Order of two Bloch levels at P in a body-centred cubic lattice with space group Im3̄m

A particle in the infinite continuum has H = −∇² + V, with

V = −0.2 C₁ − 0.5 C₂
C₁ = cos 2x + cos 2y + cos 2z
C₂ = cos 2x cos y cos z + cyclic

Lengths are in units of a/2π and energies of (2πħ/a)²/2m, for a cube of side a. Reciprocal vectors G = (h, j, l) have integer entries with h + j + l even, and |G|² = h² + j² + l².

At Bloch vectors ±k, with k = (1/2, 1/2, 1/2), sector A is even under (x, y, z) → (z, y, x) and (y, x, z), and odd under (−x, y, z). Sector B is even under (x, y, −z) and (x, z, y), and odd under (−x, y, z). Bound their lowest levels, E_A and E_B, and Δ = E_B − E_A. “+ cyclic” adds the two images, under x → y → z → x, of all the terms before it in its sum.

Bounds are rounded outwards (lower ones down, upper ones up), and each term in a sum's upper bound is rounded up. Percentages, and bounds on Δ for this V, come from the printed numbers.

Term by term, V ≥ v = −(0.2×3 + 0.5×3) = −2.1.

Sector A has symmetrized waves of kinetic energy 0.75, 2.75, 4.75, …, of which seven are needed.

function | kinetic energy t | mean square
f₁ = sin(x/2) sin(y/2) sin(z/2) | 0.75 | 1/8
f₂ = sin(3x/2) sin(y/2) sin(z/2) + cyclic | 2.75 | 3/8
f₃ = sin(3x/2) sin(3y/2) sin(z/2) + cyclic | 4.75 | 3/8
f₄ = sin(5x/2) sin(y/2) sin(z/2) + cyclic | 6.75 | 3/8
f₅ = sin(3x/2) sin(3y/2) sin(3z/2) | 6.75 | 1/8
f₆ = sin(5x/2) sin(3y/2) sin(z/2) + sin(5x/2) sin(y/2) sin(3z/2) + cyclic | 8.75 | 3/4
f₇ = sin(5x/2) sin(3y/2) sin(3z/2) + cyclic | 10.75 | 3/8

C₁f₁ = −(1/2) f₂ + (1/2) f₄
C₂f₁ = −(1/8) f₂ + (1/4) f₃ + (1/8) f₄ − (3/8) f₅ − (1/8) f₆ + (1/8) f₇
Vf₁ = 0.1625 f₂ − 0.125 f₃ − 0.1625 f₄ + 0.1875 f₅ + 0.0625 f₆ − 0.0625 f₇

So f₁ has energy θ = 0.75, and squared couplings (after normalization) w₂ = 0.1625²×3 = 507/6400, w₃ = 0.125²×3 = 0.046875, w₄ = 0.1625²×3 = 507/6400, w₅ = 0.1875² = 9/256, w₆ = 0.0625²×6 = 0.0234375 and w₇ = 0.0625²×3 = 3/256. W = V − v is nonnegative with mean 2.1 in f₁, so Cauchy–Schwarz gives W ≥ |Wf₁⟩⟨Wf₁|/⟨f₁, Wf₁⟩ (Aronszajn). This rank-one term lifts the lowest level of −∇² + v from −1.35 to at least E, for any E between that and the next level, 0.65, at which Σ w/(t + v − E) ≤ 2.1²/(E + 1.35) − 2.1. At E = 0.41 the left side is (507/6400)/0.24 + 0.046875/2.24 + 0.114375/4.24 + 0.0234375/6.24 + (3/256)/8.24 ≤ 0.331 + 0.021 + 0.027 + 0.004 + 0.002 = 0.385 and the right is at least 0.405, so E_A ≥ 0.41. V averages −0.25 in f₂, so f₁ + u f₂ has energy (0.75 + 0.975 u + 7.5 u²)/(1 + 3 u²), and u = −0.091 gives E_A ≤ 0.71.

Sector B starts at t = 0.75, 2.75, 2.75, …, of which twelve are needed.

function | t | mean square
g₁ = sin(x/2) cos(y/2) cos(z/2) | 0.75 | 1/8
g₂ = sin(3x/2) cos(y/2) cos(z/2) | 2.75 | 1/8
g₃ = sin(x/2) cos(3y/2) cos(z/2) + sin(x/2) cos(y/2) cos(3z/2) | 2.75 | 1/4
g₄ = sin(x/2) cos(3y/2) cos(3z/2) | 4.75 | 1/8
g₅ = sin(5x/2) cos(y/2) cos(z/2) | 6.75 | 1/8
g₆ = sin(3x/2) cos(3y/2) cos(3z/2) | 6.75 | 1/8
g₇ = sin(x/2) cos(5y/2) cos(z/2) + sin(x/2) cos(y/2) cos(5z/2) | 6.75 | 1/4
g₈ = sin(5x/2) cos(3y/2) cos(z/2) + sin(5x/2) cos(y/2) cos(3z/2) | 8.75 | 1/4
g₉ = sin(3x/2) cos(5y/2) cos(z/2) + sin(3x/2) cos(y/2) cos(5z/2) | 8.75 | 1/4
g₁₀ = sin(x/2) cos(5y/2) cos(3z/2) + sin(x/2) cos(3y/2) cos(5z/2) | 8.75 | 1/4
g₁₁ = sin(5x/2) cos(3y/2) cos(3z/2) | 10.75 | 1/8
g₁₂ = sin(3x/2) cos(5y/2) cos(3z/2) + sin(3x/2) cos(3y/2) cos(5z/2) | 10.75 | 1/4

C₁g₁ = −(1/2) g₂ + (1/2) g₃ + (1/2) g₅ + (1/2) g₇
C₂g₁ = −(1/8) g₂ − (1/8) g₃ − (1/4) g₄ + (1/8) g₅ + (1/8) g₆ − (1/8) g₇ + (1/8) g₈ + (1/8) g₉ − (1/8) g₁₀ + (1/8) g₁₁ + (1/8) g₁₂
Vg₁ = 0.1625 g₂ − 0.0375 g₃ + 0.125 g₄ − 0.1625 g₅ − 0.0625 g₆ − 0.0375 g₇ − 0.0625 g₈ − 0.0625 g₉ + 0.0625 g₁₀ − 0.0625 g₁₁ − 0.0625 g₁₂

Here θ = 0.75, and w₂ = 0.1625² = 169/6400, w₃ = 0.0375²×2 = 0.0028125, w₄ = 0.125² = 0.015625, w₅ = 0.1625² = 169/6400, w₆ = 0.0625² = 1/256, w₇ = 0.0375²×2 = 0.0028125, w₈ = 0.0625²×2 = 0.0078125, w₉ = 0.0625²×2 = 0.0078125, w₁₀ = 0.0625²×2 = 0.0078125, w₁₁ = 0.0625² = 1/256 and w₁₂ = 0.0625²×2 = 0.0078125. Now W has mean 2.1, and E = 0.52 lies between −1.35 and 0.65. The sum is (187/6400)/0.13 + 0.015625/2.13 + 0.033125/4.13 + 0.0234375/6.13 + (3/256)/8.13 ≤ 0.225 + 0.008 + 0.009 + 0.004 + 0.002 = 0.248, against 2.1²/1.87 − 2.1 ≥ 0.258, so E_B ≥ 0.52. V averages 0 in g₂, so g₁ + u g₂ has energy (0.75 + 0.325 u + 2.75 u²)/(1 + u²), and u = −0.081 gives E_B ≤ 0.74.

So far −0.19 ≤ Δ ≤ 0.33, which leaves the order open. Now let P project on a sector's n functions of least kinetic energy, listed above or not. Ritz's upper bound ignores the rest. Schur's lower bound keeps the couplings to them, but lowers V to −2.1 among them. Aronszajn's lowers W = V + 2.1 ≥ 0 to WP(PWP)⁻¹PW, and also bounds the second level, which Temple's inequality needs.

sector | n | Ritz (upper) | Schur | Aronszajn | Temple | (upper − best lower)/splitting | time
A | 1 | 0.75 | 0.39 | 0.41 | −0.57 | 504% | 5 ms
A | 3 | 0.688 | 0.642 | 0.644 | 0.571 | 65% | 5 ms
A | 7 | 0.65530 | 0.65448 | 0.65451 | 0.65021 | 1.2% | 5 ms
A | 16 | 0.654600 | 0.654585 | 0.654585 | 0.654435 | 0.022% | 6 ms
A | 39 | 0.65458653 | 0.65458651 | 0.65458651 | 0.65458643 | 3.0×10⁻⁵% | 8 ms
B | 1 | 0.75 | 0.51 | 0.52 | no bound | 341% | 5 ms
B | 3 | 0.736 | 0.713 | 0.714 | 0.690 | 33% | 5 ms
B | 8 | 0.7261 | 0.7208 | 0.7208 | 0.7091 | 7.9% | 5 ms
B | 22 | 0.7220806 | 0.7220712 | 0.7220713 | 0.7219979 | 0.014% | 7 ms
B | 50 | 0.72207217 | 0.72207207 | 0.72207207 | 0.72207092 | 0.00015% | 11 ms

Hence 0.06748554 ≤ Δ ≤ 0.06748566, and A is lower. Among all the levels at this k (uncertified), E_A is band 1 and E_B is shared by bands 2 to 4.

First-order perturbation theory gives Δ = 0, missing the splitting. Second order gives 0.75 − (507/6400)/2 − 0.046875/4 − 0.114375/6 − 0.0234375/8 − (3/256)/10 ≈ 0.67551 for A, which is provably too high, by about 31% of |Δ|. For B it gives 0.75 − (187/6400)/2 − 0.015625/4 − 0.033125/6 − 0.0234375/8 − (3/256)/10 ≈ 0.72186, which is provably too low, by about 0.31% of |Δ|.

With λV in place of V, the two unrounded second-order sums predict Δ ≈ 0.04635 λ².

λ | predicted | certified Δ
−1 | 0.0464 | [0.0316, 0.0317]
0.25 | 0.00290 | [0.00319, 0.00320]
0.5 | 0.0116 | [0.0140, 0.0141]
1 | 0.0464 | [0.0674, 0.0675]
2 | 0.185 | [0.359, 0.360]
4 | 0.742 | [1.69, 1.70]